How many bosons? The ground state of the Bose–Hubbard model on a square

The bonds ⟨ij⟩ are 1–2, 1–4, 2–3, 3–4. Any number N of bosons have H = −Σ t(bᵢ†bⱼ + bⱼ†bᵢ) + Σ U nᵢ(nᵢ − 1)/2 − μN. Enclose the lowest eigenvalue E₀ for
  (a) t = 1; U = 12; μ = 2
  (b) t = 3; U = 16; μ = −5

Bounds are rounded outwards (lower ones down, upper ones up). Percentages come from the rounded numbers as printed.

(a) For positive ψ and no positive off-diagonal element, the least ratio Hψ/ψ is a lower bound (Barta). For one boson, the hopping maps (1, 1, 1, 1) to (−2, −2, −2, −2), so it gives each boson at least −2. The energy is thus at least −4N plus 12 times the number of pairs that share a site when the bosons are spread evenly. For N = 0, 1, 2, … that is 0, −4, −8, −12, −16, −8, 0, 8, and this convex bound rises from there. Within each sector below, H is written without −μN, and E(N) is its lowest level.

Take N = 4. Use the symmetric wavefunction ψ of the N positions, labelled by the sites' occupations. A hop from a site with n bosons then carries a factor n. No off-diagonal element is positive, so by Perron–Frobenius some ground state is nonnegative and has every symmetry. Up to the site permutations (1 2 3 4) and (1 3), the amplitudes (with their weights) are ψ₁ on 4000 (4), ψ₂ on 3100 (32), ψ₃ on 3010 (16), ψ₄ on 2200 (24), ψ₅ on 2110 (96), ψ₆ on 2101 (48), ψ₇ on 2020 (12), ψ₈ on 1111 (24). The weight w counts the configurations that share an amplitude, times N!/Π nᵢ!. H is symmetric for the squared norm Σ wψ², and ⟨H⟩ = Σ wψ(Hψ)/Σ wψ². On the amplitudes, H acts as
  (Hψ)₁ = 72ψ₁ − 8ψ₂
  (Hψ)₂ = −ψ₁ + 36ψ₂ − ψ₃ − 3ψ₄ − 3ψ₆
  (Hψ)₃ = −2ψ₂ + 36ψ₃ − 6ψ₅
  (Hψ)₄ = −4ψ₂ + 24ψ₄ − 4ψ₅
  (Hψ)₅ = −ψ₃ − ψ₄ + 12ψ₅ − 3ψ₆ − ψ₇ − 2ψ₈
  (Hψ)₆ = −2ψ₂ − 6ψ₅ + 12ψ₆
  (Hψ)₇ = −8ψ₅ + 24ψ₇
  (Hψ)₈ = −8ψ₅
ψ = (1, 1, 1, 1, 5, 3, 2, 27) gives Hψ = (64, 22, 4, 0, −7, 4, 8, −40), with ratios of about 64, 22, 4, 0, −1.4, 1.33, 4, −1.48. The least gives E(4) ≥ −40/27 ≥ −1.4815, and ⟨H⟩ = (256 + 704 + 64 − 3360 + 576 + 192 − 25920)/(4 + 32 + 16 + 24 + 2400 + 432 + 48 + 17496) = −6872/5113 ≤ −1.3440. With μ that is [−9.4815, −9.3440].

Take N = 3. The amplitudes (with their weights) are ψ₁ on 3000 (4), ψ₂ on 2100 (24), ψ₃ on 2010 (12), ψ₄ on 1110 (24). Now
  (Hψ)₁ = 36ψ₁ − 6ψ₂
  (Hψ)₂ = −ψ₁ + 10ψ₂ − ψ₃ − 2ψ₄
  (Hψ)₃ = −2ψ₂ + 12ψ₃ − 4ψ₄
  (Hψ)₄ = −2ψ₂ − 2ψ₃ − 2ψ₄
ψ = (1, 5, 8, 27) gives Hψ = (6, −13, −22, −80), with ratios of about 6, −2.6, −2.75, −2.96. The least gives E(3) ≥ −80/27 ≥ −2.9630, and ⟨H⟩ = (24 − 1560 − 2112 − 51840)/(4 + 600 + 768 + 17496) ≤ −2.9408. With μ that is [−8.9630, −8.9408].

Every untreated N is above −9.3440 by the first list. Comparing the intervals, the ground state has N = 4.

Hence −9.4815 ≤ E₀ ≤ −9.3440, a gap of 1.5% of the trial energy's depth below the vacuum (at 0). Numerically (uncertified) E₀ ≈ −9.4044, so the lower bound has 56% of the slack.

(b) For one boson, the hopping maps (1, 1, 1, 1) to (−6, −6, −6, −6), so it gives each boson at least −6. The energy is thus at least −N plus 16 times the number of pairs that share a site when the bosons are spread evenly. For N = 0, 1, 2, … that is 0, −1, −2, −3, −4, 11, 26, 41, and this convex bound rises from there.

Take N = 4. Up to the site permutations (1 2 3 4) and (1 3), the amplitudes (with their weights) are ψ₁ on 4000 (4), ψ₂ on 3100 (32), ψ₃ on 3010 (16), ψ₄ on 2200 (24), ψ₅ on 2110 (96), ψ₆ on 2101 (48), ψ₇ on 2020 (12), ψ₈ on 1111 (24). Now
  (Hψ)₁ = 96ψ₁ − 24ψ₂
  (Hψ)₂ = −3ψ₁ + 48ψ₂ − 3ψ₃ − 9ψ₄ − 9ψ₆
  (Hψ)₃ = −6ψ₂ + 48ψ₃ − 18ψ₅
  (Hψ)₄ = −12ψ₂ + 32ψ₄ − 12ψ₅
  (Hψ)₅ = −3ψ₃ − 3ψ₄ + 16ψ₅ − 9ψ₆ − 3ψ₇ − 6ψ₈
  (Hψ)₆ = −6ψ₂ − 18ψ₅ + 16ψ₆
  (Hψ)₇ = −24ψ₅ + 32ψ₇
  (Hψ)₈ = −24ψ₅
ψ = (1, 3, 5, 5, 13, 10, 8, 32) gives Hψ = (24, −9, −12, −32, −128, −92, −56, −312), with ratios of about 24, −3, −2.4, −6.4, −9.85, −9.2, −7, −9.75. The least gives E(4) ≥ −128/13 ≥ −9.8462, and ⟨H⟩ = (96 − 864 − 960 − 3840 − 159744 − 44160 − 5376 − 239616)/(4 + 288 + 400 + 600 + 16224 + 4800 + 768 + 24576) ≤ −9.5355. With μ that is [10.1538, 10.4645].

Take N = 3. The amplitudes (with their weights) are ψ₁ on 3000 (4), ψ₂ on 2100 (24), ψ₃ on 2010 (12), ψ₄ on 1110 (24). Now
  (Hψ)₁ = 48ψ₁ − 18ψ₂
  (Hψ)₂ = −3ψ₁ + 10ψ₂ − 3ψ₃ − 6ψ₄
  (Hψ)₃ = −6ψ₂ + 16ψ₃ − 12ψ₄
  (Hψ)₄ = −6ψ₂ − 6ψ₃ − 6ψ₄
ψ = (5, 15, 21, 40) gives Hψ = (−30, −168, −234, −456), with ratios of about −6, −11.2, −11.14, −11.4. The least gives E(3) ≥ −57/5 = −11.4, and ⟨H⟩ = (−600 − 60480 − 58968 − 437760)/(100 + 5400 + 5292 + 38400) ≤ −11.3394. With μ that is [3.6, 3.6606].

Take N = 2. The amplitudes (with their weights) are ψ₁ on 2000 (4), ψ₂ on 1100 (8), ψ₃ on 1010 (4). Now
  (Hψ)₁ = 16ψ₁ − 12ψ₂
  (Hψ)₂ = −6ψ₁ − 6ψ₃
  (Hψ)₃ = −12ψ₂
ψ = (7, 15, 18) gives Hψ = (−68, −150, −180), with ratios of about −9.71, −10, −10. The least gives E(2) ≥ −10, and ⟨H⟩ = (−1904 − 18000 − 12960)/(196 + 1800 + 1296) = −8216/823 ≤ −9.9829. With μ that is [0, 0.0171].

Take N = 1. The amplitudes (with their weights) are ψ₁ on 1000 (4). Now
  (Hψ)₁ = −6ψ₁
ψ = (1) gives Hψ = (−6), and the ratios are all equal, so E(1) = −6. With μ that is [−1, −1].

Every untreated N is above −1 by the first list. Comparing the intervals, the ground state has N = 1. The bounds meet, so E₀ = −1.